A strict-correlation bound on the ground state of two electrons hopping on 5 sites of a square lattice

A finite lattice model has two spin-½ electrons, at most two per site. The sites are A (2,0), B (0,1), C (1,1), D (2,1), E (1,2):

      A
  B C D
    E

The Coulomb pair energy 60/r is rounded to w = 60, 42, 30, 27 at squared distances r² = 1, 2, 4, 5. A pair on one site has w = 90. A neutralizing background, −(2/5)Σ_j w_ij, gives the rounded site energies v = A −98, B −100, C −125, D −113, E −104. With n_i counting the particles on site i, the Hamiltonian is Ĥ = T + Σ v_i n_i + W, where W is the total repulsion and T hops with amplitude −t = −15 along the bonds AD, BC, CD, CE. E₀ is its lowest eigenvalue.

Bounds are rounded outwards (lower ones down, upper ones up). Gaps come from the printed numbers.

The pair energies are
   A  B  C  D  E
A 90 27 42 60 27
B    90 60 30 42
C       90 60 60
D          90 42
E             90

Upper bounds. Without hopping, the best configuration (list of occupied sites) is BD, with repulsion 30 and site energy −213, so E₀ ≤ −183. A trial vector from diagonalizing 25 states of least |S_z| gives E₀ ≤ −225.37, with ⟨n⟩ = A 0.22, B 0.24, C 0.77, D 0.56, E 0.21. Gaps are relative to the 42.37 that hopping gains.

Lower bounds. For any potential u, Ĥ = (T + Σ (v_i + u_i) n_i) + (W − Σ u_i n_i). The first part describes free fermions, and is at least the sum of its lowest filled levels, which are rounded down here. The second is classical, and is at least its minimum over the 15 configurations.
1. Take u = 0. The filled levels sum to −2·144.23 = −288.46. The classical minimum is 27, at AB (tied with AE). So E₀ ≥ −261.46 (gap 85%).
2. Take u = −v, which leaves bare hopping. The filled levels sum to −2·27.72 = −55.44. The classical minimum is 30 − 213 = −183, at BD. So E₀ ≥ −238.44 (gap 31%).
3. Take the mean field of the trial occupations, Σ_{j≠i} w_ij ⟨n_j⟩ + 45⟨n_i⟩, rounded and shifted: u = (0, 1, 16, 13, 7). The filled levels sum to −2·131.52 = −263.04. The classical minimum is 30 − 14 = 16, at BD. So E₀ ≥ −247.04 (gap 51%).
4. Maximize over u, which is Kohn–Sham theory with the strictly correlated functional, and round: u = (0, 6, 36, 18, 18). The filled levels sum to −2·119.84 = −239.68. The classical minimum is 42 − 36 = 6, at AC (tied with BD, CD, CE and DE). So E₀ ≥ −233.68 (gap 20%).

Before u is rounded, mixtures of the free ground states and of the classical minima share one density, A 0.32, B 0.22, C 0.65, D 0.68, E 0.13 (uncertified). The determinant of the filled levels is itself a trial state, with energy at most −217.9. The gap of 8.31 has two sources: the trial vector lies 3.29 above step 4's sum of levels and 5.02 above its classical minimum. Eight of the vector's likeliest configurations are
configuration | repulsion W | Σu | W − Σu above its minimum | probability
CD | 60 | 54 | 0 | 0.289
AC | 42 | 36 | 0 | 0.125
BD | 30 | 24 | 0 | 0.121
CC | 90 | 72 | 12 | 0.115
DE | 42 | 36 | 0 | 0.086
CE | 60 | 54 | 0 | 0.066
BC | 60 | 42 | 12 | 0.064
AB | 27 | 6 | 15 | 0.037

Changing the hopping, with u optimized anew and each gap relative to that hopping's gain:
t | E₀ ≥, with u = 0 | E₀ ≥, best u | E₀ ≤ | gap
1 | −223.4 | −185.202 | −183.373 | 490%
3 | −225.9 | −191.44 | −186.90 | 116%
10 | −244.8 | −215.73 | −208.19 | 30%
15 | −261.5 | −233.68 | −225.37 | 20%
30 | −314.9 | −288.38 | −279.15 | 9.6%
100 | −571.9 | −546.09 | −536.34 | 2.8%